What an optimal T2′ certificate looks like

Example 1: disulfur monoxide with its O–S2–S3 angle at 115°, in cc-pVDZ

Disulfur monoxide (OS₂, SMILES O=S=S, with its heavy atoms numbered from the left), with its O–S2–S3 angle set to 115°. Its nuclei are fixed at these points, in Å:
O −1.166 −1.146 0
S2 0.199 −0.664 0
S3 0.384 1.237 0
We keep 18 electrons in 39 localized RHF/cc-pVDZ orbitals, and freeze 22 core electrons. Filled in Hartree–Fock: 1 = sp(O), 2 = p(O), 3 = σ(O–S2), 4 = πz(O–S2), 5 = sp(S2), 6 = σ(S2–S3), 7 = πz(S2–S3), 8 = s(S3), 9 = p(S3). Empty: 10 = σ*(O–S2), 11 = πz*(O–S2–S3), 12 = σ*(S2–S3). Outer (empty, and beyond the valence shells): 13–21 = s, px, py, pz, dxy, dyz, dz², dxz, dx²−y² on O; 22–30 = s, px, py, pz, dxy, dyz, dz², dxz, dx²−y² on S2; 31–39 = s, px, py, pz, dxy, dyz, dz², dxz, dx²−y² on S3.

H is the Hamiltonian in these orbitals, defined by its integrals rounded to doubles, and E₀ is its lowest singlet energy, in this finite basis and not the continuum. Energies are in millihartree, measured from the Hartree–Fock energy, rounded to −869.84652 hartree. Hartree–Fock means the solution that our iterations reach, which need not be the lowest. Bounds are proved, rounding errors included, and other numbers are only computed. The bounds are rounded outwards, and the windows between them come from the printed numbers. A solve can stop short of its optimum, usually by under 0.1 millihartree, so two solves of the same program can differ slightly.

A lower bound L comes from a semidefinite program that writes H − L as a sum of squares, plus terms that vanish at this electron number and spin. The P, Q and G conditions supply the squares O†O in which O is a sum of terms a_p a_q (P), of terms a†_p a†_q (Q), or of terms a†_p a_q and a constant (G). The T2′ condition supplies (C + u)†(C + u) + (C + v)(C + v)†, whose three-body parts cancel. Here C is a sum of cubic terms a†_p a_q a_r, and u and v are sums of single annihilators. We use the doublet part of T2′, in which C has spin ½ and is a sum of terms E_pq a_r, where E_pq = a†_p↑ a_q↑ + a†_p↓ a_q↓. The dual program minimizes the energy over one- and two-electron density matrices that give the vanishing terms a zero mean and no allowed square a negative one. No real state need have these relaxed density matrices. A square's mean is a quadratic form in its coefficients, so each condition says that this form's matrix has no negative eigenvalue. To write it, we normal-order the terms with respect to Hartree–Fock, and count distinct products of spin-orbital operators as orthonormal.

An upper bound comes from a trial state, for which we try two or more choices of orbitals and starting point, suggested by a rough solve with T2′, and keep the most promising. Apart from the bound, we compute the state's second-order perturbation correction, from a random sample of its terms if there are too many to sum. After the rough solve, each solve starts near the trial state's density matrices or from an earlier solution, so a relaxed value that hardly affects the lower bound can stay too close to the trial state's.

A selected-CI trial state of about 1 million determinants in localized orbitals gives E₀ ≤ −472.1, and second-order perturbation theory would lower its energy by 23.3. P, Q and G give E₀ ≥ −678.7, so the window between the bounds is 206.6 wide. Adding T2′ gives E₀ ≥ −507.7, a window of 35.6.

Where the energy is. The pair energy of two occupied orbitals is the mean of the terms of H that move an electron from each into the empty orbitals.
pair (a selection) | in the trial state | relaxed, with P, Q and G | relaxed, with T2′ too
1,1: sp(O), sp(O) | −15.6 | −27.1 | −16.9
1,2: sp(O), p(O) | −20.4 | −26.9 | −22.7
2,4: p(O), πz(O–S2) | −29.5 | −35.5 | −31.9
3,3: σ(O–S2), σ(O–S2) | −16.1 | −27.2 | −17.3
3,4: σ(O–S2), πz(O–S2) | −27.4 | −35.2 | −29.2
4,4: πz(O–S2), πz(O–S2) | −23.9 | −30.9 | −24.7
5,5: sp(S2), sp(S2) | −20.8 | −33.8 | −22.8
6,7: σ(S2–S3), πz(S2–S3) | −20.7 | −29.0 | −22.6

Where the slack is. The certificate isn't unique, since a conserved quantity such as N̂ times an annihilator can be moved between C and u and v. We move all of those out of C, which makes its coefficients traceless. A block's weight is the sum of its squared coefficients, its rank counts its orthogonal squares that weigh over 1 millihartree, and its slack is the mean of its squares in the trial state. The slacks add up to the window, apart from rounding. A spin multiplet of squares counts once in the rank, and in full in the weight. With T2′, the ranks can depend on how many squares our solver starts with, and need not be what the optimum requires. With P, Q and G alone:
block | rank | weight | slack
singlet P | 450 | 31000 | 32.76
triplet P | 341 | 70000 | 22.30
singlet Q | 30 | 2100 | 11.47
triplet Q | 4 | 110 | 0.44
singlet G | 267 | 60000 | 105.51
triplet G | 157 | 25000 | 34.03
With T2′:
block | rank | weight | slack
singlet P | 100 | 4900 | 0.41
triplet P | 49 | 2100 | 0.02
singlet Q | 4 | 320 | 0.19
triplet Q | 0 | under 1 | 0.00
singlet G | 25 | 6100 | 5.40
triplet G | 2 | 8.7 | 0.00
T2′ | 44 | 81000 | 29.47

Dressed annihilators. The Hartree–Fock state is annihilated by a_s if s is empty and by a†_s if s is filled. So call a_s the leading term of s, in u if s is empty and in v if it is filled. Let Z be the Gram matrix of the T2′ squares' coefficients, shared equally between the two spins, and let W be its block on the leading terms. Column s of Z W⁻¹ defines a square τ_s with the coefficient 1 on the leading term of s and 0 on the other leading terms. Here W is nearly singular, so in forming the τ_s we don't count the leading term of 11. With no repulsion, W could be f − μ on the empty orbitals and μ − f on the filled ones, for the Fock matrix f and a Fermi level μ. The table compares them, for the valence orbitals and one outer orbital of each type. It then gives, in thousandths, the trial state's mean of the leading term's square alone (n_s or 1 − n_s, for one spin), its mean of τ_s, and the mean of τ_s at the relaxed density matrices of P, Q and G, where a negative value is a violation. We start the solver with each W_ss near |f_ss − μ|. We stop it once the bound has settled, so a W_ss that hardly affects the bound can still be well off its optimal value.
orbital (a selection) | f_ss | W_ss | leading term alone | τ_s | τ_s, relaxed
1 sp(O) | −952 | 478 | 10.9 | 1.25 | −7.6
2 p(O) | −555 | 138 | 19.7 | 3.15 | 7.6
3 σ(O–S2) | −1156 | 696 | 15.7 | 1.41 | −12.0
4 πz(O–S2) | −563 | 195 | 40.1 | 3.47 | −20.8
5 sp(S2) | −751 | 367 | 20.3 | 2.33 | −13.7
6 σ(S2–S3) | −853 | 459 | 20.0 | 2.10 | −16.5
7 πz(S2–S3) | −454 | 145 | 49.4 | 4.16 | −26.9
8 s(S3) | −788 | 402 | 16.3 | 1.63 | −15.9
9 p(S3) | −412 | 79 | 22.3 | 4.09 | 8.9
10 σ*(O–S2) | 408 | 323 | 21.0 | 2.48 | −12.7
11 πz*(O–S2–S3) | −1 | 12 | 71.7 | – | –
12 σ*(S2–S3) | 235 | 200 | 26.9 | 3.01 | −16.6
13 outer s(O) | 2053 | 1845 | 3.1 | 0.25 | −0.8
14 outer px(O) | 1295 | 1146 | 3.5 | 0.31 | −0.4
17 outer dxy(O) | 3079 | 2843 | 1.8 | 0.17 | −1.1
22 outer s(S2) | 819 | 761 | 2.2 | 0.43 | −1.1
23 outer px(S2) | 696 | 654 | 2.0 | 0.44 | −0.6
26 outer dxy(S2) | 1018 | 917 | 4.9 | 0.74 | −5.0

Off the diagonal:
orbitals (a selection) | f_st | W_st
1,3 (occupied) | −333 | 280
6,8 (occupied) | −197 | 160
5,6 (occupied) | −187 | 161
3,5 (occupied) | −166 | 144
21,26 (empty) | −385 | −357
17,30 (empty) | −379 | −354
20,29 (empty) | 351 | 321
14,21 (empty) | 287 | 258

Double excitations. If the state has the amplitude t on the excitation i↑ j↓ → a↑ b↓, then to first order τ_a needs the term −t E_bj a_i and τ_i the term t E_jb a_a, in order to vanish on it. First-order perturbation theory with the diagonal of f gives t = −(ai|bj)/Δ, where Δ = f_aa + f_bb − f_ii − f_jj. The trial state's counterpart is ⟨a†_a↑ a†_b↓ a_j↓ a_i↑⟩.
i,j → a,b (a selection) | (ai|bj) | Δ | first-order t | trial state | coefficient in τ_a | in τ_i
2,2 → 15,15: p(O), p(O) → outer py(O), outer py(O) | 120 | 3692 | −0.033 | −0.034 | 0.037 | −0.015
3,3 → 10,10: σ(O–S2), σ(O–S2) → σ*(O–S2), σ*(O–S2) | 142 | 3128 | −0.045 | −0.048 | 0.047 | −0.054
3,4 → 10,11: σ(O–S2), πz(O–S2) → σ*(O–S2), πz*(O–S2–S3) | 94 | 2126 | −0.044 | −0.041 | 0.043 | −0.050
4,2 → 11,12: πz(O–S2), p(O) → πz*(O–S2–S3), σ*(S2–S3) | −45 | 1352 | 0.033 | 0.031 | – | 0.044
4,4 → 11,11: πz(O–S2), πz(O–S2) → πz*(O–S2–S3), πz*(O–S2–S3) | 108 | 1124 | −0.096 | −0.106 | – | −0.141
4,4 → 16,16: πz(O–S2), πz(O–S2) → outer pz(O), outer pz(O) | 101 | 3660 | −0.028 | −0.024 | 0.031 | −0.014
4,7 → 11,11: πz(O–S2), πz(S2–S3) → πz*(O–S2–S3), πz*(O–S2–S3) | −8 | 1015 | 0.008 | 0.048 | – | 0.041
5,5 → 10,10: sp(S2), sp(S2) → σ*(O–S2), σ*(O–S2) | 46 | 2318 | −0.020 | −0.029 | 0.032 | −0.035
5,5 → 11,11: sp(S2), sp(S2) → πz*(O–S2–S3), πz*(O–S2–S3) | 50 | 1500 | −0.033 | −0.037 | – | −0.062
6,6 → 12,12: σ(S2–S3), σ(S2–S3) → σ*(S2–S3), σ*(S2–S3) | 97 | 2176 | −0.045 | −0.051 | 0.055 | −0.059
7,6 → 11,12: πz(S2–S3), σ(S2–S3) → πz*(O–S2–S3), σ*(S2–S3) | −69 | 1541 | 0.045 | 0.046 | – | 0.062
7,7 → 11,11: πz(S2–S3), πz(S2–S3) → πz*(O–S2–S3), πz*(O–S2–S3) | 85 | 906 | −0.094 | −0.127 | – | −0.158
8,7 → 11,37: s(S3), πz(S2–S3) → πz*(O–S2–S3), outer dz²(S3) | 39 | 2118 | −0.018 | −0.024 | – | −0.023
8,8 → 12,12: s(S3), s(S3) → σ*(S2–S3), σ*(S2–S3) | 48 | 2046 | −0.023 | −0.027 | 0.030 | −0.036
8,9 → 11,38: s(S3), p(S3) → πz*(O–S2–S3), outer dxz(S3) | 42 | 2013 | −0.021 | −0.023 | – | −0.027
9,7 → 10,11: p(S3), πz(S2–S3) → σ*(O–S2), πz*(O–S2–S3) | −31 | 1273 | 0.024 | 0.026 | −0.042 | 0.044
9,9 → 32,32: p(S3), p(S3) → outer px(S3), outer px(S3) | 66 | 2252 | −0.029 | −0.032 | 0.033 | −0.009
9,9 → 35,35: p(S3), p(S3) → outer dxy(S3), outer dxy(S3) | 74 | 2602 | −0.028 | −0.033 | 0.035 | −0.022
9,9 → 38,38: p(S3), p(S3) → outer dxz(S3), outer dxz(S3) | 75 | 2452 | −0.031 | −0.034 | 0.035 | −0.025
9,9 → 39,39: p(S3), p(S3) → outer dx²−y²(S3), outer dx²−y²(S3) | 71 | 2850 | −0.025 | −0.031 | 0.033 | −0.019

Other terms. These are the largest coefficients of E_pq a_r in some of the τ_s. Before each we give the integral (sr|pq), to which its product with a†_s contributes.

τ_5, led by sp(S2):
p,q,r | (sr|pq) | coefficient
5,5,5: sp(S2), sp(S2), sp(S2) | 614 | −0.13
10,30,5: σ*(O–S2), outer dx²−y²(S2), sp(S2) | 66 | −0.10
24,24,5: outer py(S2), outer py(S2), sp(S2) | 391 | −0.09
23,23,5: outer px(S2), outer px(S2), sp(S2) | 393 | −0.09
22,23,5: outer s(S2), outer px(S2), sp(S2) | 70 | −0.09
11,29,5: πz*(O–S2–S3), outer dxz(S2), sp(S2) | −58 | 0.08
26,26,5: outer dxy(S2), outer dxy(S2), sp(S2) | 497 | −0.08
30,30,5: outer dx²−y²(S2), outer dx²−y²(S2), sp(S2) | 498 | −0.07

τ_7, led by πz(S2–S3):
p,q,r | (sr|pq) | coefficient
38,38,11: outer dxz(S3), outer dxz(S3), πz*(O–S2–S3) | 102 | −0.28
37,37,11: outer dz²(S3), outer dz²(S3), πz*(O–S2–S3) | 106 | −0.28
34,34,11: outer pz(S3), outer pz(S3), πz*(O–S2–S3) | 80 | −0.26
36,36,11: outer dyz(S3), outer dyz(S3), πz*(O–S2–S3) | 94 | −0.24
8,8,11: s(S3), s(S3), πz*(O–S2–S3) | 109 | −0.24
31,31,11: outer s(S3), outer s(S3), πz*(O–S2–S3) | 68 | −0.22
9,9,11: p(S3), p(S3), πz*(O–S2–S3) | 71 | −0.21
32,32,11: outer px(S3), outer px(S3), πz*(O–S2–S3) | 67 | −0.20

τ_12, led by σ*(S2–S3):
p,q,r | (sr|pq) | coefficient
1,1,2: sp(O), sp(O), p(O) | −107 | −0.10
8,8,8: s(S3), s(S3), s(S3) | 35 | 0.09
2,2,2: p(O), p(O), p(O) | −96 | −0.09
8,8,6: s(S3), s(S3), σ(S2–S3) | −90 | −0.08
33,33,8: outer py(S3), outer py(S3), s(S3) | 30 | 0.07
16,16,2: outer pz(O), outer pz(O), p(O) | −73 | −0.07
19,19,2: outer dz²(O), outer dz²(O), p(O) | −92 | −0.07
13,13,2: outer s(O), outer s(O), p(O) | −70 | −0.07

How the squares rebuild H. The term a†_s↑ a†_p↓ a_q↓ a_r↑ has the coefficient (sr|pq) in H. The T2′ squares supply it through products of a cubic term with a single operator from u or v, which can carry any of the four indices, and through products of two cubic terms. Up to rounding, the parts in each row add up to the integral.
integral (a selection) | value | single s | single r | single p | single q | two cubic terms | P | Q and G
(1,2|1,2) | 109 | 25 | 6 | 25 | 6 | 0 | 1 | 44
(1,2|13,15) | 79 | 28 | 13 | 7 | 12 | 13 | 0 | 5
(1,4|19,4) | 78 | 6 | 2 | 49 | 1 | 4 | 0 | 15
(2,15|2,15) | 120 | 2 | 42 | 2 | 42 | 4 | 4 | 24
(3,10|3,10) | 142 | 33 | 20 | 33 | 20 | 7 | 2 | 25
(4,19|13,16) | 73 | 7 | 51 | 2 | −4 | 4 | 0 | 13
(8,9|8,9) | 87 | 24 | 4 | 24 | 4 | −3 | 1 | 31
(13,15|13,15) | 79 | 3 | 10 | 3 | 10 | 23 | 24 | 6
(13,16|13,16) | 81 | 3 | 11 | 3 | 11 | 17 | 30 | 6

Example 2: aniline with its N–C2 bond stretched to 2.15 Å, in STO-3G

The definitions and methods carry over from above, with every symbol now referring to this example.

Aniline (C₆H₇N, SMILES Nc1ccccc1, with its heavy atoms numbered from the left), with its N–C2 bond stretched from 1.38 to 2.15 Å. Its nuclei are fixed at these points, in Å:
N −2.939 −0.106 0
C2 −0.792 0.008 0
C3 −0.081 0.01 −1.2
C4 1.3 0.009 −1.196
C5 1.999 0.009 0
C6 1.3 0.009 1.196
C7 −0.081 0.01 1.2
H8 −3.4 0.184 −0.847
H9 −3.4 0.184 0.847
H10 −0.624 0.01 −2.136
H11 1.835 0.011 −2.134
H12 3.078 0.01 0
H13 1.835 0.011 2.134
H14 −0.624 0.01 2.136
We keep 36 electrons in 35 delocalized RHF/STO-3G orbitals, and freeze 14 core electrons. They are named by their main parts. Filled in Hartree–Fock: 1 = σ(C2–C3) + σ(C2–C7) + σ(C3–C4) + σ(C4–C5) + σ(C5–C6) + σ(C6–C7), 2 = sp(N) + σ(N–H8) + σ(N–H9), 3 = σ(C2–C3) − σ(C2–C7) + σ(C3–C4) + σ(C3–H10) + σ(C4–C5) + σ(C4–H11) − σ(C5–C6) − σ(C6–C7) − σ(C6–H13) − σ(C7–H14), 4 = σ(N–H8) + σ(N–H9) − σ(C2–C3) − σ(C2–C7) − σ(C3–H10) + σ(C4–C5) + σ(C5–C6) + σ(C5–H12) − σ(C7–H14), 5 = σ(C2–C3) − σ(C2–C7) + σ(C3–H10) − σ(C4–C5) − σ(C4–H11) + σ(C5–C6) + σ(C6–H13) − σ(C7–H14), 6 = σ(C2–C3) + σ(C2–C7) − σ(C3–C4) − σ(C3–H10) + σ(C4–C5) − σ(C4–H11) + σ(C5–C6) + σ(C5–H12) − σ(C6–C7) − σ(C6–H13) − σ(C7–H14), 7 = σ(C3–H10) + σ(C4–H11) + σ(C5–H12) + σ(C6–H13) + σ(C7–H14), 8 = σ(C2–C3) + σ(C2–C7) − σ(C3–H10) + σ(C4–H11) + σ(C6–H13) − σ(C7–H14), 9 = σ(N–H8) − σ(N–H9) + σ(C2–C3) − σ(C2–C7) − σ(C3–C4) + σ(C4–C5) − σ(C5–C6) + σ(C6–C7), 10 = σ(N–H8) − σ(N–H9) − σ(C2–C3) + σ(C2–C7) + σ(C3–C4) − σ(C4–C5) + σ(C5–C6) − σ(C6–C7), 11 = σ(C3–C4) − σ(C3–H10) − σ(C4–H11) − σ(C6–C7) + σ(C6–H13) + σ(C7–H14), 12 = σ(N–C2) − σ(C3–C4) + σ(C3–H10) + σ(C4–C5) + σ(C5–C6) − σ(C5–H12) − σ(C6–C7) + σ(C7–H14), 13 = π(C2–C3–C4) + π(C2–C7–C6) + πy(C4–C5–C6), 14 = σ(C2–C3) − σ(C2–C7) − σ(C3–H10) − σ(C4–C5) + σ(C4–H11) + σ(C5–C6) − σ(C6–H13) + σ(C7–H14), 15 = sp(N) + σ(N–C2), 16 = sp(N) − σ(N–C2) − π(C2–C3–C4) − π(C2–C7–C6) + πy(C4–C5–C6), 17 = π(C2–C3–C4) − π(C2–C7–C6), 18 = sp(N) − σ(N–C2) + π(C2–C3–C4) + π(C2–C7–C6) − πy(C4–C5–C6). Empty: 19 = σ*(N–C2), 20 = πy*(C3–C4–C5) − πy*(C5–C6–C7), 21 = π*(C3–C2–C7) − πy*(C3–C4–C5) − πy*(C5–C6–C7), 22 = π*(C3–C2–C7) + πy*(C3–C4–C5) + πy*(C5–C6–C7), 23 = σ*(C3–H10) + σ*(C4–H11) + σ*(C5–H12) + σ*(C6–H13) + σ*(C7–H14), 24 = σ*(C2–C3) − σ*(C2–C7) + σ*(C3–H10) − σ*(C4–C5) + σ*(C4–H11) − σ*(C5–C6) − σ*(C6–H13) − σ*(C7–H14), 25 = σ*(N–H8) + σ*(N–H9) + σ*(C3–H10) + σ*(C7–H14), 26 = σ*(N–H8) + σ*(N–H9) + σ*(C2–C3) + σ*(C2–C7) − σ*(C3–H10) + σ*(C5–H12) − σ*(C7–H14), 27 = σ*(C4–C5) + σ*(C4–H11) − σ*(C5–C6) − σ*(C5–H12) + σ*(C6–H13), 28 = σ*(C2–C3) − σ*(C2–C7) − σ*(C3–C4) − σ*(C3–H10) + σ*(C4–C5) + σ*(C4–H11) + σ*(C5–C6) − σ*(C6–C7) − σ*(C6–H13) + σ*(C7–H14), 29 = σ*(N–H8) − σ*(N–H9), 30 = σ*(N–C2) + σ*(C2–C3) + σ*(C2–C7) − σ*(C3–C4) + σ*(C3–H10) − σ*(C4–C5) + σ*(C4–H11) + σ*(C5–C6) − σ*(C5–H12) + σ*(C6–C7) + σ*(C6–H13) + σ*(C7–H14), 31 = σ*(C2–C3) − σ*(C2–C7) − σ*(C3–C4) + σ*(C3–H10) − σ*(C4–H11) − σ*(C6–C7) + σ*(C6–H13) − σ*(C7–H14), 32 = σ*(C2–C3) − σ*(C2–C7) − σ*(C3–H10) − σ*(C4–C5) − σ*(C4–H11) − σ*(C5–C6) + σ*(C6–H13) + σ*(C7–H14), 33 = σ*(C2–C3) + σ*(C2–C7) + σ*(C3–C4) − σ*(C5–H12) − σ*(C6–C7), 34 = σ*(C2–C3) − σ*(C2–C7) + σ*(C3–C4) + σ*(C4–C5) + σ*(C5–C6) + σ*(C6–C7), 35 = σ*(N–C2) + σ*(C2–C3) + σ*(C2–C7) − σ*(C3–C4) + σ*(C3–H10) + σ*(C4–C5) − σ*(C4–H11) − σ*(C5–C6) + σ*(C5–H12) + σ*(C6–C7) − σ*(C6–H13) + σ*(C7–H14).

Energies are in millihartree, measured from the Hartree–Fock energy, rounded to −282.01607 hartree.

A selected-CI trial state of about 1 million determinants in localized orbitals gives E₀ ≤ −518.7, and second-order perturbation theory would lower its energy by 15.4. P, Q and G give E₀ ≥ −764.7, so the window between the bounds is 246.0 wide. Adding T2′ gives E₀ ≥ −547.9, a window of 29.2.

Where the energy is.
pair (a selection) | in the trial state | relaxed, with P, Q and G | relaxed, with T2′ too
13,17 | −11.5 | −16.7 | −12.1
15,15 | −10.4 | −11.2 | −9.0
15,16 | −10.6 | −12.0 | −10.3
16,16 | −12.9 | −17.4 | −14.4
16,17 | −9.5 | −12.9 | −10.3
16,18 | −16.7 | −20.2 | −18.6
17,17 | −16.5 | −22.6 | −17.6
18,18 | −9.4 | −13.2 | −11.1

Where the slack is. With P, Q and G alone:
block | rank | weight | slack
singlet P | 83 | 2800 | 11.39
triplet P | 36 | 5300 | 10.61
singlet Q | 106 | 5500 | 22.95
triplet Q | 37 | 3000 | 9.60
singlet G | 250 | 40000 | 147.98
triplet G | 138 | 13000 | 43.39
With T2′:
block | rank | weight | slack
singlet P | 11 | 1000 | 0.36
triplet P | 0 | under 1 | 0.00
singlet Q | 25 | 2700 | 0.82
triplet Q | 1 | 21 | 0.00
singlet G | 20 | 4800 | 4.99
triplet G | 1 | 1.7 | 0.00
T2′ | 35 | 38000 | 22.85

Dressed annihilators. Here W is nearly singular, so in forming the τ_s we don't count the leading term of 18.
orbital | f_ss | W_ss | leading term alone | τ_s | τ_s, relaxed
1 | −1105 | 793 | 6.1 | 0.36 | −4.1
2 | −1013 | 725 | 8.0 | 0.39 | −3.6
3 | −968 | 686 | 7.3 | 0.46 | −6.2
4 | −951 | 666 | 7.7 | 0.52 | −6.8
5 | −775 | 523 | 9.1 | 0.58 | −7.7
6 | −759 | 504 | 9.9 | 0.68 | −8.3
7 | −658 | 426 | 10.7 | 0.57 | −7.1
8 | −581 | 361 | 11.7 | 0.72 | −7.9
9 | −574 | 336 | 11.2 | 0.62 | −6.3
10 | −557 | 318 | 11.4 | 0.73 | −7.1
11 | −545 | 317 | 11.0 | 0.69 | −7.9
12 | −494 | 271 | 15.9 | 1.02 | −9.4
13 | −470 | 244 | 26.9 | 1.49 | −16.8
14 | −439 | 216 | 12.7 | 0.97 | −8.5
15 | −358 | 116 | 34.1 | 3.24 | −22.0
16 | −296 | 91 | 62.8 | 4.66 | −37.0
17 | −295 | 109 | 50.8 | 3.24 | −23.1
18 | −270 | 48 | 55.5 | – | –
19 | 212 | 82 | 102.0 | 6.75 | −9.7
20 | 263 | 128 | 51.8 | 3.39 | −25.4
21 | 264 | 128 | 54.1 | 4.12 | −31.2
22 | 502 | 316 | 26.8 | 1.48 | −21.5
23 | 595 | 426 | 11.0 | 0.61 | −6.4
24 | 640 | 459 | 10.7 | 0.71 | −6.5
25 | 671 | 449 | 11.0 | 0.53 | −6.9
26 | 694 | 499 | 11.2 | 0.62 | −9.2
27 | 732 | 545 | 10.8 | 0.58 | −10.0
28 | 737 | 542 | 11.0 | 0.68 | −10.5
29 | 787 | 533 | 9.9 | 0.44 | −5.1
30 | 838 | 616 | 10.2 | 0.78 | −8.0
31 | 883 | 665 | 8.9 | 0.56 | −6.0
32 | 897 | 674 | 9.3 | 0.63 | −8.2
33 | 899 | 678 | 9.1 | 0.63 | −7.7
34 | 1093 | 839 | 7.3 | 0.44 | −4.5
35 | 1138 | 884 | 7.6 | 0.44 | −5.0

Double excitations.
i,j → a,b (a selection) | (ai|bj) | Δ | first-order t | trial state | coefficient in τ_a | in τ_i
12,18 → 19,19 | −22 | 1188 | 0.019 | 0.033 | −0.024 | 0.030
13,13 → 20,20 | 56 | 1466 | −0.038 | −0.039 | 0.033 | −0.043
13,13 → 21,21 | 54 | 1468 | −0.037 | −0.037 | 0.030 | −0.040
13,13 → 22,22 | 43 | 1944 | −0.022 | −0.041 | 0.025 | −0.024
13,16 → 21,22 | −41 | 1532 | 0.027 | 0.045 | −0.042 | 0.036
13,18 → 21,22 | 35 | 1506 | −0.023 | −0.039 | 0.037 | −0.031
15,15 → 19,19 | 83 | 1140 | −0.073 | −0.086 | 0.091 | −0.147
15,18 → 19,19 | −46 | 1052 | 0.044 | 0.073 | −0.082 | 0.125
16,12 → 19,19 | −26 | 1214 | 0.021 | 0.034 | −0.025 | 0.020
16,13 → 21,22 | −32 | 1532 | 0.021 | 0.033 | −0.032 | 0.047
16,15 → 19,19 | −53 | 1078 | 0.049 | 0.077 | −0.094 | 0.051
16,16 → 19,19 | 60 | 1016 | −0.059 | −0.092 | 0.074 | −0.057
16,16 → 21,21 | 56 | 1120 | −0.050 | −0.073 | 0.063 | −0.094
16,17 → 20,21 | −39 | 1118 | 0.035 | 0.060 | −0.056 | 0.084
16,18 → 19,19 | 47 | 990 | −0.047 | −0.085 | 0.065 | −0.038
17,13 → 20,22 | 43 | 1530 | −0.028 | −0.044 | 0.044 | −0.044
17,13 → 22,20 | 55 | 1530 | −0.036 | −0.060 | 0.048 | −0.056
17,17 → 20,20 | 96 | 1116 | −0.086 | −0.130 | 0.116 | −0.121
17,17 → 22,22 | 56 | 1594 | −0.035 | −0.035 | 0.038 | −0.028
17,18 → 21,20 | 33 | 1092 | −0.030 | −0.053 | 0.052 | −0.052
18,16 → 21,21 | −45 | 1094 | 0.041 | 0.063 | −0.057 | –
18,18 → 19,19 | 56 | 964 | −0.058 | −0.091 | 0.078 | –
18,18 → 21,21 | 42 | 1068 | −0.039 | −0.057 | 0.053 | –

Other terms.

τ_15:
p,q,r | (sr|pq) | coefficient
2,2,19 | 97 | −0.27
29,29,19 | 107 | −0.27
15,15,19 | 84 | −0.20
25,25,19 | 64 | −0.20
10,9,19 | 71 | −0.18
9,10,19 | 71 | −0.17
18,16,19 | 57 | −0.15
15,19,19 | 83 | −0.15

τ_20:
p,q,r | (sr|pq) | coefficient
21,22,17 | 76 | 0.13
22,21,17 | 76 | 0.12
20,17,17 | 96 | 0.12
1,4,17 | −64 | −0.11
13,17,16 | −56 | −0.11
3,5,17 | 64 | 0.11
13,16,17 | −56 | −0.11
20,22,16 | −58 | −0.11

How the squares rebuild H.
integral (a selection) | value | single s | single r | single p | single q | two cubic terms | P | Q and G
(1,3|33,34) | 96 | 12 | 4 | 8 | 17 | 39 | 0 | 16
(9,10|9,10) | 152 | 10 | 9 | 10 | 9 | 93 | 0 | 21
(13,16|17,20) | −56 | −11 | 1 | −11 | −10 | −10 | 0 | −15
(13,17|20,22) | 104 | 17 | 6 | 8 | 23 | 32 | 0 | 19
(13,17|21,17) | 73 | 2 | 5 | 18 | 15 | 11 | 0 | 21
(15,19|15,19) | 83 | 20 | 8 | 20 | 8 | 3 | 1 | 24
(16,18|16,18) | 117 | 6 | 5 | 6 | 5 | 50 | 1 | 45
(17,20|17,20) | 96 | 14 | 16 | 14 | 16 | −7 | 9 | 35
(17,20|21,22) | 76 | 11 | 16 | −1 | 17 | 14 | 1 | 19
(17,20|32,34) | 69 | 10 | 11 | 1 | 14 | 16 | 0 | 17
(32,34|32,34) | 119 | 6 | 19 | 6 | 19 | 39 | 13 | 15
(33,34|33,34) | 118 | 7 | 19 | 7 | 19 | 37 | 14 | 17